Entropy of the hard-core lattice gas on the medial martini lattice

The infinite medial martini lattice has sites A to F in each cell (x,y). The bonds are A–B, A–C, A–E(1,−1), A–F(0,−1), B–C, B–D, B–E, C–D, C–F, D–E, D–F, E–F(−1,0) and their translates, where a bare letter means cell 0. Each site holds n = 0 or 1 particles. The Boltzmann weight has a factor (1 − nᵢnⱼ) for each bond. Z sums these weights on a box of N sites with free boundaries. Bound p = lim (ln Z)/N, the entropy per site.

Bounds are rounded outwards (lower ones down, upper ones up). Gaps and percentages come from the printed numbers.

Give the states 0, 1 independent probabilities (1, 0) on A, C, D and E; (1/2, 1/2) on B and F, which breaks no exclusion. No state has an entropy above p, so p ≥ 0.2310.

Order the sites by y, then x, then letter, and write the weight as a product of one factor W per site, which depends on that site and on a few earlier ones, its shield. Summing over the last site turns its W into a number R(shield), and so on backwards, so each site multiplies Z by between min R and max R. Moving a positive factor from some sites in one W to their translates in another leaves p unchanged, and can make R more even. Each site is numbered 0, and its shield 1, 2, … is the first k of its list, but always includes those before the semicolon, with which it interacts.
A: E(1,−1), F(0,−1); F(−1,0), E(2,−1), F(1,−1), E(3,−1), F(2,−1), E(−1,0), F(−2,0), E(4,−1)
B: A; F(−1,0), E(2,−1), F(1,−1), E(−1,0), F(−2,0), E(3,−1), F(2,−1), E(−2,0), F(−3,0)
C: B, A; F(−1,0), E(2,−1), F(1,−1), E(3,−1), F(2,−1), E(−1,0), F(−2,0), E(4,−1)
D: C, B; F(−1,0), E(2,−1), F(1,−1), E(3,−1), F(2,−1), E(−1,0), F(−2,0), E(4,−1)
E: D, B, F(−1,0); E(−1,0), F(−2,0), C, E(−2,0), F(−3,0), E(2,−1), F(1,−1)
F: D, C; E(2,−1), F(1,−1), E(3,−1), F(2,−1), E, F(−1,0), E(4,−1), F(3,−1)
States that break an exclusion within the shield cannot occur, and are left out.

With nothing moved, only the sites that interact with site 0 matter.
A: With the exclusion already obeyed on 1–2, W = (1 − n₀n₁)(1 − n₀n₂), so R(00) = 2, R(01) = R(10) = 1.
B: W = (1 − n₀n₁), so R(0) = 2, R(1) = 1.
C: With the exclusion already obeyed on 1–2, W = (1 − n₀n₁)(1 − n₀n₂), so R(00) = 2, R(01) = R(10) = 1.
D: With the exclusion already obeyed on 1–2, W = (1 − n₀n₁)(1 − n₀n₂), so R(00) = 2, R(01) = R(10) = 1.
E: With the exclusion already obeyed on 1–2, W = (1 − n₀n₁)(1 − n₀n₂)(1 − n₀n₃), so R(000) = 2, and otherwise R = 1.
F: With the exclusion already obeyed on 1–2, W = (1 − n₀n₁)(1 − n₀n₂), so R(00) = 2, R(01) = R(10) = 1.
Hence 1 × 1 × 1 × 1 × 1 × 1 ≤ e^(6p) ≤ 2 × 2 × 2 × 2 × 2 × 2, and 0.000 ≤ p ≤ 0.694.

At k = 1, move factors from 1 of A to 0 of E; 2 of A to 0 of F; 1 of B to 0 of A; 2 of C to 0 of A; 1 of C to 0 of B; 2 of D to 0 of B; 1 of D to 0 of C; 2 of E to 0 of B; 2 of F to 0 of C and 1 of F to 0 of D.
A: With the exclusion already obeyed on 1–2, W = (1 − n₀n₁)(1 − n₀n₂) · (11/7)^(n₁ + n₂) · (11/14)^n₀ · (8/11)^n₀, and R = 1 + 4/7 = 11/7 always.
B: W = (1 − n₀n₁) · (14/11)^n₁ · (8/11)^n₀ · (5/8)^n₀ · (8/13)^n₀, so R(0) = 1 + 40/143 = 183/143, R(1) = 14/11.
C: With the exclusion already obeyed on 1–2, W = (1 − n₀n₁)(1 − n₀n₂) · (11/8)^(n₁ + n₂) · (5/8)^n₀ · (8/13)^n₀, so R(00) = 1 + 5/13 = 18/13, R(01) = R(10) = 11/8.
D: With the exclusion already obeyed on 1–2, W = (1 − n₀n₁)(1 − n₀n₂) · (8/5)^(n₁ + n₂) · (8/13)^n₀, so R(00) = 1 + 8/13 = 21/13, R(01) = R(10) = 8/5.
E: With the exclusion already obeyed on 1–2, W = (1 − n₀n₁)(1 − n₀n₂)(1 − n₀n₃) · (7/11)^n₀ · (13/8)^n₂, so R(000) = 1 + 7/11 = 18/11, R(001) = R(100) = R(101) = 1, R(010) = R(011) = 13/8.
F: With the exclusion already obeyed on 1–2, W = (1 − n₀n₁)(1 − n₀n₂) · (7/11)^n₀ · (13/8)^(n₁ + n₂), so R(00) = 1 + 7/11 = 18/11, R(01) = R(10) = 13/8.
Hence 11/7 × 14/11 × 11/8 × 8/5 × 1 × 13/8 ≤ e^(6p) ≤ 11/7 × 183/143 × 18/13 × 21/13 × 18/11 × 18/11, and 0.327 ≤ p ≤ 0.415.

Next, arbitrary moved factors are optimized for each side separately, the lower one by a local search. The upper bound is then the Markov entropy decomposition, which replaces the entropy per site by that of a site given its shield. Gaps are relative to Δ ≈ 0.385, the midpoint of the best bounds.
k | shield states | p ≥ | p ≤ | gap/Δ | time
1 | 20 | 0.378 | 0.397 | 4.9% | 0.2 s
2 | 22 | 0.378 | 0.396 | 4.7% | 0.2 s
3 | 38 | 0.38484 | 0.38539 | 0.14% | 0.2 s
4 | 69 | 0.38494 | 0.38514 | 0.052% | 0.2 s
6 | 195 | 0.3850581 | 0.3850657 | 0.0020% | 0.3 s
8 | 576 | 0.3850610 | 0.3850629 | 0.00049% | 1 s
10 | 1,728 | 0.385061719 | 0.385061776 | 1.5×10⁻⁵% | 8 s

The Bethe approximation, 0.4012, lies 4.2% of Δ above the best upper bound. At k = 8, the upper bound is 0.694 with nothing moved, 0.3963 with one-site factors, 0.3850698 with pairs, 0.3850630 with triples and 0.3850629 with four-site factors, as with all factors.

The local distribution that attains the k = 10 upper bound has, uncertified, ⟨nᵢ⟩ = 0.197, against 0.167 in the product state. With an added weight w^(nᵢ) for each site, the bounds on p are these.
w | product state ≥ | k = 8 ≥ | k = 8 ≤
4/5 | 0.195 | 0.3423501 | 0.3423513
7/8 | 0.209 | 0.3591845 | 0.3591860
10/11 | 0.215 | 0.3664954 | 0.3664970
1 | 0.231 | 0.3850610 | 0.3850629
11/10 | 0.247 | 0.4040957 | 0.4040979
8/7 | 0.253 | 0.4118582 | 0.4118605
5/4 | 0.270 | 0.4303421 | 0.4303448